A two-dimensional acceptor with heavy–light hole mixing

In effective atomic units H = ½p² + 0.25[(p_x² − p_y²)σ_x + 2p_xp_yσ_y] − 0.1σ_z − 1/r, with Pauli matrices σ for the two hole subbands. Enclose E, the second level with F_z = L_z + σ_z = 2, in the 2D continuum.

Bounds are rounded outwards (lower ones down, upper ones up), and each ε up to which W ≥ 0 is proved is rounded down. Gaps and percentages come from the printed numbers.

The bands' inverse masses are 0.5 and 1.5. At p = 0 the states σ_z = 1, −1 have energies −0.1 and 0.1, so the lowest edge is E₀ = −0.1. The kinetic energy is ½p·Gp for a 4×4 matrix G, whose symmetric choice has eigenvalues 0, 1 (×2) and 2. The momenta commute, so ½iε_abσ_z can be added to G_ab for free, which makes them 0.5 (×3) and 2.5.

The kinetic energy is at least 0.25p², and the sector's second Coulomb level has n = 5/2, so E ≥ −1/(2·0.5·2.5²) − 0.1 ≥ −0.2600.

To prove E ≥ ε, show that H − ε has at most one negative eigenvalue. For a share t of the kinetic energy, write H − ε = [t(p² + λ²)/2 − 1/r] + W. The bracket is diagonal in the Sturmians, which are Coulomb functions with the common exponent λ and ⟨1/r⟩ = 1. Its entries are tλn − 1, with n = radial nodes + |m| + ½, so only the first few are negative. W is a sum of squares ‖Xψ‖². Projecting each Xψ on a few Sturmians can only lower it, and leaves a finite matrix (Bazley–Fox).

Take t = 0.49, λ = 0.71 and ε = −0.2236, so that W = ½p·(G − 0.49)p + diag(0.0000955, 0.2000955). Drop the last term, which is positive. Let c₁ to c₈ be ψ's coefficients on (n, m, spin) = (3/2, 1, ↑), (5/2, 1, ↑), (7/2, 1, ↑), (7/2, 3, ↓), (9/2, 1, ↑), (9/2, 3, ↓), (11/2, 1, ↑), (11/2, 3, ↓). The bracket is nonnegative on all others, and on these it gives
  −0.47815c₁² − 0.13025c₂² + 0.21765c₃² + 0.21765c₄² + 0.56555c₅² + 0.56555c₆² + 0.91345c₇² + 0.91345c₈².
Projected on n ≤ 9/2, the term in p·(G − t)p adds
  0.2639(c₁ + 0.5101c₂ − 0.1664c₃ − 1.489c₄ − 0.2762c₅ − 0.7235c₆ − 0.1503c₇ − 0.3216c₈)²
  + 0.3199(c₂ + 0.4741c₃ + 0.1200c₄ − 0.5415c₅ − 1.418c₆ − 0.2947c₇ − 0.6304c₈)²
  + 0.3035(c₃ + 0.2531c₄ + 0.01319c₅ + 0.004889c₆ − 0.6217c₇ − 1.330c₈)²
  + 0.02392(c₄ + 0.2907c₆ − 0.04364c₈)²
  + 0.009251(c₅ + (50√7/357)c₆ + (√6/3)c₇ + 0.7411c₈)²
  + 0.02163(c₆ + (1/2)c₈)²
  + 0.001775(c₇)²
  + 0.01577(c₈)².
The sum has the diagonal −0.214, 0.258, 0.600, 0.851, 0.689, 1.37, 1.07, 1.63. Eliminating c₈ down to c₁ gives the pivots 1.63, 1.01, 1.28, 0.620, 0.804, 0.399, 0.0090, −0.458. With only one negative pivot, E ≥ −0.2236.

Now every square is projected on n ≤ N + 1. The upper bound is Rayleigh–Ritz's on n ≤ N, with its own λ, and both are checked in interval arithmetic.
N | functions | λ | t | lower | upper | gap/binding | seconds, given λ
5/2 | 2 | 0.7 | 0.49 | −0.224 | −0.180 | 0.43 | 0.08
7/2 | 4 | 0.7 | 0.45 | −0.2115 | −0.183 | 0.28 | 0.09
11/2 | 8 | 0.7 | 0.42 | −0.2046 | −0.2010 | 0.035 | 0.09
15/2 | 12 | 1 | 0.2 | −0.20311 | −0.20232 | 0.0077 | 0.09
21/2 | 18 | 1.2 | 0.14 | −0.202665 | −0.202556 | 0.0011 | 0.09
29/2 | 26 | 1.2 | 0.14 | −0.202602 | −0.2025787 | 2.3e-4 | 0.09
41/2 | 38 | 1.5 | 0.091 | −0.2025849 | −0.20258198 | 2.8e-5 | 0.06
57/2 | 54 | 2 | 0.051 | −0.20258269 | −0.20258232 | 3.6e-6 | 0.08
81/2 | 78 | 2.5 | 0.032 | −0.202582437 | −0.202582400 | 3.6e-7 | 0.1
The binding energy obeys 0.102582400 ≤ E₀ − E ≤ 0.102582437, and relative gaps use its lower end. The earlier lower bounds fall short of the best upper one by 56% (heaviest mass) and 20% (the worked projection).

At N = 41/2 and λ = 1.5, a small t leaves more Sturmians with tλn < 1, and a large t makes W ≥ 0 fail sooner:
t | 1/(tλ) | W ≥ 0 is proved up to ε = | lower
0.009 | 74.1 | −0.1102 | none found
0.02 | 33.3 | −0.1225 | none found
0.05 | 13.3 | −0.1563 | −0.2025853
0.091 | 7.33 | −0.2024 | −0.2025849
0.18 | 3.70 | −0.3025 | −0.303

The best Ritz function's moments (uncertified) are ⟨1/r⟩ ≈ 0.222, ⟨r⟩ ≈ 6.69, ⟨p²⟩ ≈ 0.350 and ⟨σ_z⟩ ≈ 0.914. The weights of abs(m) = 1 and 3 are 0.9571 and 0.0429.

Other levels, bounded the same way:
sector | level | lower | upper | level − E ≥ | ≤
F_z = 1 | 1 | −2.61409 | −2.61376 | −2.41151 | −2.41117
F_z = 0 | 1 | −0.46377 | −0.46375 | −0.26119 | −0.26116
F_z = −1 | 1 | −2.44295 | −2.44262 | −2.24037 | −2.24003
F_z = 2 | 1 | −0.37531 | −0.37530 | −0.17273 | −0.17271

Varying the coefficient of −σ_z:
coefficient of −σ_z | E₀ | binding at least | at most
0 | 0 | 0.11646 | 0.11647
0.05 | −0.05 | 0.10779 | 0.10780
0.1 | −0.1 | 0.10258 | 0.10259
0.2 | −0.2 | 0.09622 | 0.09624
0.4 | −0.4 | 0.09018 | 0.09019